Certified bond orders and spin densities of the anion of oxepin in the Hubbard model

The neutral parent is C₆H₆O, with the SMILES C1=CC=COC=C1. Its seven heavy atoms, numbered in that order, have one π orbital each, and the seven bonds are 1–2–…–7 and 1–7. The Hamiltonian is H = −t Σ hᵢⱼ + Σ εᵢnᵢ + U Σ nᵢ↑nᵢ↓, where hᵢⱼ = Σσ (c†ᵢσ cⱼσ + h.c.) hops along a bond. Here t = 1 and U = 3, so energies are in units of t. The site energy εᵢ is −3.5 on oxygen 5, and 0 elsewhere.

Consider the lowest state of this finite lattice model with nine π electrons and total spin S = Sᶻ = 1/2, or the equal mixture if there are several. We bound its expectation values of 12 local operators X, such as h₃₄, Sᶻ₄, n₄↑n₄↓ and S₃·S₄. A bond's order is ⟨hᵢⱼ⟩/2.

Bounds are rounded outwards (lower ones down, upper ones up, after a tiny safety margin that can shift even round values). Ratios and percentages come from the printed numbers.

The Hückel levels are −4.032, −1.727, −1.247, −0.153, 0.445, 1.411 and 1.802, so nine free electrons leave an open shell, with one in the orbital at 0.445. Atom by atom, the frontier orbital is (0.42, −0.42, −0.23, 0.52, 0, −0.52, 0.23) at 0.445. A Lanczos vector of spin 1/2 over 735 determinants shows that the lowest doublet has ⟨H⟩ ≤ −5.8142, against −5.2160 for the best determinant found, a correlation energy of 0.5982. So that doublet's ⟨X⟩ lies between the least and greatest values over all moments that obey its ceiling on ⟨H⟩, make ⟨A†B⟩ a positive semidefinite matrix, and have ⟨A†Z⟩ = 0 for Z = Σnᵢ − 9 and the total Sᶻ − 1/2 and S⁺. They are also invariant under the symmetry (1↔2, 3↔7, 4↔6). A and B run over 1, cᵢσ, nᵢ, nᵢ↑nᵢ↓, cᵢ↑cᵢ↓ and the spins Sᵢ and the families below, together with adjoints, spin-rotated images and i ↔ j.

level | added | moments | ⟨H⟩ ≥ | room under the ceiling | room/correlation energy | seconds for all X
1 | nᵢ↓cᵢ↑ on the 7 atoms | 225 | −6.3067 | 0.4925 | 82% | 2.0
2 | Sᶻᵢcⱼ↑ + S⁻ᵢcⱼ↓ on the 7 bonds | 459 | −5.9970 | 0.1828 | 31% | 7.2
3 | Sᶻᵢcₖ↑ + S⁻ᵢcₖ↓ on the 7 pairs i, k two bonds apart; c†ᵢσ cⱼσ′ and cᵢσ cⱼσ′ on the 7 bonds; nᵢcⱼ↑ on the 7 bonds | 1570 | −5.8958 | 0.0816 | 14% | 97
4 | stationarity conditions, ⟨[H, A†B]⟩ = 0, true of any eigenstate, for A and B of the form cᵢ↑ or nᵢ↓cᵢ↑ | 1616 | −5.8916 | 0.0774 | 13% | 99

Each end of each interval on ⟨X⟩ has its own verified certificate.

X | free electrons | level 1 | level 2 | level 3 | level 4 | symmetry-averaged trial state
h₁₂ | 1.282 | [0.19, 1.73] | [0.63, 1.51] | [0.854, 1.408] | [0.930, 1.288] | 1.167
h₁₇ | 1.046 | [0.39, 1.51] | [0.69, 1.33] | [0.780, 1.212] | [0.862, 1.126] | 0.973
h₃₄ | 1.516 | [0.57, 1.67] | [0.85, 1.54] | [0.997, 1.457] | [1.068, 1.363] | 1.284
h₄₅ | 0.360 | [−0.01, 0.97] | [0.16, 0.76] | [0.255, 0.639] | [0.358, 0.529] | 0.421
h₃₄ − h₄₅ | 1.156 | [−0.19, 1.47] | [0.24, 1.23] | [0.465, 1.098] | [0.582, 0.951] | 0.863
Sᶻ₁ | 0.087 | [−0.18, 0.32] | [−0.07, 0.23] | [−0.009, 0.175] | [0.014, 0.148] | 0.091
Sᶻ₃ | 0.027 | [−0.22, 0.31] | [−0.19, 0.21] | [−0.111, 0.120] | [−0.078, 0.080] | −0.026
Sᶻ₄ | 0.136 | [−0.17, 0.35] | [−0.05, 0.33] | [0.038, 0.276] | [0.074, 0.248] | 0.182
n₄↑n₄↓ | 0.329 | [0.02, 0.46] | [0.08, 0.37] | [0.120, 0.310] | [0.161, 0.251] | 0.205
n₅↑n₅↓ | 0.928 | [0.54, 1.01] | [0.72, 0.99] | [0.787, 0.963] | [0.856, 0.920] | 0.901
S₃·S₄ | −0.210 | [−0.62, 0.62] | [−0.47, −0.11] | [−0.417, −0.191] | [−0.380, −0.216] | −0.331
S₄·S₅ | −0.012 | [−0.43, 0.43] | [−0.103, 0.028] | [−0.054, 0.012] | [−0.040, 0.006] | −0.010

Level 2 proves that bond 3–4 has a higher order than 4–5. Level 3 proves that the interaction lowers ⟨n₄↑n₄↓⟩. Level 4 proves that the interaction lowers ⟨S₃·S₄⟩. No level proves that the spin density on atom 3 is negative, as in the trial state. Subtracting level 4's intervals of h₃₄ and h₄₅ would give [0.539, 1.005], 1.26 times as wide as bounding the difference itself. Stationarity narrows the intervals by 27% for Sᶻ₄ up to 64% for n₅↑n₅↓.

A worse trial state raises the ceiling. At level 3 the interval for h₄₅ then grows like this:

ceiling raised by | room | interval | width/√room
0 | 0.0816 | [0.255, 0.639] | 1.3
0.08 | 0.1616 | [0.177, 0.717] | 1.3
0.2 | 0.2816 | [0.090, 0.804] | 1.3
1 | 1.0816 | [−0.249, 1.143] | 1.3

From the first row to the third, the width goes as the room to the power 0.50, near the ½ expected if the least energy at fixed ⟨X⟩ is quadratic in ⟨X⟩.